Building Bazley's bound for ¹Σ⁺, ³Σ⁺ and ³Π in BHe₂⁷⁺ (line, R = 0.8 bohr)

Two electrons move in the continuum around fixed nuclei: B, He(1) and He(2) lie on a line in that order, with spacing R, where R = 0.8. In atomic units Ĥ = h₁ + h₂ + 1/r₁₂, with h = −∇²/2 − 5/r_B − 2/r_He(1) − 2/r_He(2). Energies omit the nuclear repulsion, 4/0.8 + 10/0.8 + 10/1.6 = 23.75. The point group is C∞v, of whose rotations about the z axis only multiples of 45° are used to sort the states. In each of the sectors ¹Σ⁺ (totally symmetric), ³Σ⁺ and ³Π (transforming like x), the levels are E₀ ≤ E₁ ≤ …, with each multiplet counted once. Which configurations carry the lower bound on E₀?

Bounds are rounded outwards (lower ones down, upper ones up). Gaps and percentages come from the printed numbers.

The states of h below −2.11 are counted by the eigenvalues above 1 of its Birman–Schwinger kernel. Expanding that in 1950 Sturmians, with a bound on the rest, shows that eigenvalue number 28 is at most 0.974, so there are only 27: 9×σ + 5×π + 3×δ + φ. Gaussian orbitals |i⟩ approximate those, and 2×π + 3×σ more, marked °, allow for correlation. Bounds on their residuals prove h ≥ Σ eᵢ|i⟩⟨i| − 2.11(1 − P), where P projects on all 34. These are the main ones used below, with their radius about the centre of charge, their mean inverse distance from each kind of centre (which shows where they sit) and their e:

orbital | √⟨r²⟩ | ⟨1/r_B⟩ | ⟨1/r_He(1)⟩ | ⟨1/r_He(2)⟩ | e
1σ | 0.611 | 4.94 | 1.32 | 0.64 | −16.328
2σ | 0.708 | 1.35 | 2.55 | 1.40 | −9.440
1π | 0.968 | 1.35 | 1.15 | 0.70 | −6.414
3σ | 1.15 | 1.01 | 1.35 | 2.05 | −6.287
4σ | 1.3 | 1.37 | 0.79 | 0.57 | −5.496
2π | 1.4 | 0.87 | 0.93 | 0.89 | −4.357
5σ | 1.6 | 0.84 | 1.04 | 0.70 | −4.201
3π | 2.0 | 0.69 | 0.65 | 0.48 | −3.308
6σ | 2.0 | 0.72 | 0.76 | 0.83 | −3.060
8σ | 2.4 | 0.65 | 0.49 | 0.48 | −2.851
5π | 2.6 | 0.51 | 0.52 | 0.49 | −2.441
9σ | 2.8 | 0.50 | 0.56 | 0.42 | −2.382
6π° | 1.4 | 1.31 | 1.41 | 0.72 | −1.763
10σ° | 1.3 | 2.44 | 1.93 | 0.92 | −1.156
12σ° | 1.4 | 4.35 | 0.97 | 0.62 | −0.554
7π° | 1.4 | 2.12 | 1.18 | 0.67 | −0.502

Without repulsion a configuration has its bare energy, the sum of its e. A state with an electron outside P is only known to lie above −16.328 − 2.11 = −18.438, a ceiling on every bound from these orbitals. Bazley's projection restores part of the repulsion: by Cauchy–Schwarz, 1/r₁₂ is at least the operator that is (Q r₁₂ Q)⁻¹ on a set Q of configurations and 0 elsewhere, so that replacement lowers every level. A bound is set either by an eigenvalue of the matrix inside Q or by something left outside. Q starts from the lowest configuration. Each later step adds the lowest one outside if that holds the bound down, and otherwise the one that gains most at that step. The first few give a certificate: with their bare energies D on a diagonal and a rounded matrix M ≥ Q r₁₂ Q, completing squares in D + M⁻¹ − x leaves as many negative ones as there are eigenvalues below x. That is done with the exact M⁻¹ and shown rounded, without terms under 0.0005, and rounding M and x can leave it a little below the table's row for the same configurations. The conclusions use each table's last row, and not these short certificates.

¹Σ⁺ has 12·13/2 (σ⊗σ) + 7·8/2 (π⊗π) + 3·4/2 (δ⊗δ) + 1·2/2 (φ⊗φ) = 113 configurations. From above, 256 correlated Gaussians give −29.7300, which leaves 2.9260 to recover from bare (1σ)².

added to Q | its bare energy | bound set by | E₀ ≥ | recovered
(1σ)² | −16.328 − 16.328 = −32.656 | Q's matrix | −30.410 | 76.8%
1σ 4σ | −16.328 − 5.496 = −21.824 | Q's matrix | −30.355 | 78.6%
1σ 12σ° | −16.328 − 0.554 = −16.882 | Q's matrix | −30.294 | 80.7%
1σ 2σ | −16.328 − 9.440 = −25.768 | Q's matrix | −30.245 | 82.4%
1σ 8σ | −16.328 − 2.851 = −19.179 | Q's matrix | −30.200 | 83.9%
1σ 5σ | −16.328 − 4.201 = −20.529 | Q's matrix | −30.186 | 84.4%
1σ 9σ | −16.328 − 2.382 = −18.710 | Q's matrix | −30.178 | 84.7%
all 113 |  | Q's matrix | −30.023 | 90.0%

For the first three, with x = −30.299:

rows of M | rows of M⁻¹, to four decimals | diagonal of D + M⁻¹ − x
0.446  −0.114  −0.086 | 2.3726  0.2958  0.2845 | 0.0156
−0.114  1.101  −0.194 | 0.2958  0.9802  0.2346 | 9.4552
−0.086  −0.194  0.919 | 0.2845  0.2346  1.1643 | 14.5813

The quadratic form is about 14.581(v₃ + 0.020v₁ + 0.016v₂)² + 9.451(v₂ + 0.031v₁)² + 0.0011v₁². Outside Q nothing is below 1σ 2σ at −25.768, so E₀ ≥ −30.299, against the table's −30.294.

³Σ⁺ has 12·11/2 (σ⊗σ) + 7·6/2 (π⊗π) + 3·2/2 (δ⊗δ) = 90 configurations. From above, 256 correlated Gaussians give −24.6793, which leaves 1.0887 to recover from bare 1σ 2σ.

added to Q | its bare energy | bound set by | E₀ ≥ | recovered
1σ 2σ | −16.328 − 9.440 = −25.768 | Q's matrix | −24.808 | 88.2%
1σ 3σ | −16.328 − 6.287 = −22.615 | Q's matrix | −24.765 | 92.1%
2σ 3σ | −9.440 − 6.287 = −15.727 | Q's matrix | −24.759 | 92.7%
1σ 6σ | −16.328 − 3.060 = −19.388 | Q's matrix | −24.754 | 93.1%
1σ 10σ° | −16.328 − 1.156 = −17.484 | Q's matrix | −24.749 | 93.6%
2σ 10σ° | −9.440 − 1.156 = −10.596 | Q's matrix | −24.744 | 94.1%
2σ 4σ | −9.440 − 5.496 = −14.936 | Q's matrix | −24.740 | 94.4%
all 90 |  | Q's matrix | −24.712 | 97.0%

For the first three, with x = −24.761:

rows of M | rows of M⁻¹, to four decimals | diagonal of D + M⁻¹ − x
1.042  −0.289  −0.106 | 1.0228  0.2012  0.0720 | 0.0158
−0.289  1.434  0.099 | 0.2012  0.7408  −0.0423 | 2.8868
−0.106  0.099  1.230 | 0.0720  −0.0423  0.8226 | 9.8566

The quadratic form is about 9.857(v₃ + 0.007v₁ − 0.004v₂)² + 2.887(v₂ + 0.070v₁)² + 0.0012v₁². Outside Q nothing is below 1σ 4σ at −21.824, so E₀ ≥ −24.761, against the table's −24.759.

³Π has 12·7 (σ⊗π) + 7·3 (π⊗δ) + 3·1 (δ⊗φ) = 108 configurations. From above, 256 correlated Gaussians give −21.5791, which leaves 1.1629 to recover from bare 1σ 1π.

added to Q | its bare energy | bound set by | E₀ ≥ | recovered
1σ 1π | −16.328 − 6.414 = −22.742 | Q's matrix | −21.724 | 87.5%
1σ 3π | −16.328 − 3.308 = −19.636 | Q's matrix | −21.702 | 89.4%
1σ 6π° | −16.328 − 1.763 = −18.091 | Q's matrix | −21.684 | 91.0%
1σ 2π | −16.328 − 4.357 = −20.685 | Q's matrix | −21.671 | 92.1%
1σ 7π° | −16.328 − 0.502 = −16.830 | Q's matrix | −21.663 | 92.8%
1π 4σ | −6.414 − 5.496 = −11.910 | Q's matrix | −21.655 | 93.5%
1σ 5π | −16.328 − 2.441 = −18.769 | Q's matrix | −21.649 | 94.0%
all 108 |  | Q's matrix | −21.610 | 97.3%

For the first three, with x = −21.685:

rows of M | rows of M⁻¹, to four decimals | diagonal of D + M⁻¹ − x
0.983  −0.224  −0.109 | 1.0724  0.1667  0.1541 | 0.0154
−0.224  1.874  −0.468 | 0.1667  0.6138  0.2415 | 2.6628
−0.109  −0.468  1.265 | 0.1541  0.2415  0.8931 | 4.4871

The quadratic form is about 4.487(v₃ + 0.034v₁ + 0.054v₂)² + 2.650(v₂ + 0.060v₁)² + 0.0006v₁². Outside Q nothing is below 1σ 2π at −20.685, so E₀ ≥ −21.685, against the table's −21.684.

Taking out of the full Q every configuration with an orbital of one symmetry lowers the bounds by:

orbitals | ¹Σ⁺ | ³Σ⁺ | ³Π
σ | 2.633 (to bare (1σ)²) | 1.056 (to bare 1σ 2σ) | 1.132 (to bare 1σ 1π)
π | 0.062 | 0.007 | 1.132 (to bare 1σ 1π)
δ | 0.001 | under 0.001 | 0.005
φ | under 0.001 | unused | under 0.001

The full bounds took 35 s. In the vector that attains each (uncertified), the slack comes from the projected repulsion and from replacing h by e. Those two parts reach from the unrounded bound up to that vector's own true energy, and so need not add up to the gap to the Gaussians' upper bound. That gap is also given relative to the ionization energy (the ion's ground energy, from a separate trial function, less this level's upper bound: −16.322 + 29.730 = 13.408 for ¹Σ⁺, −16.322 + 24.679 = 8.357 for ³Σ⁺, −16.322 + 21.579 = 5.257 for ³Π).

sector | leading weights | true − projected repulsion | ⟨h₁ + h₂⟩ − bare | gap
¹Σ⁺ | (1σ)² 0.992, 1σ 2σ 0.0037, 1σ 4σ 0.0020 | 2.8481 − 2.5509 = 0.2972 | 0.0215 | 0.2930 (2.2%)
³Σ⁺ | 1σ 2σ 0.992, 1σ 3σ 0.0073, 1σ 6σ 0.00016 | 1.0498 − 1.0273 = 0.0225 | 0.0129 | 0.0327 (0.39%)
³Π | 1σ 1π 0.982, 1σ 2π 0.010, 1σ 3π 0.0046 | 1.1046 − 1.0812 = 0.0234 | 0.0142 | 0.0309 (0.59%)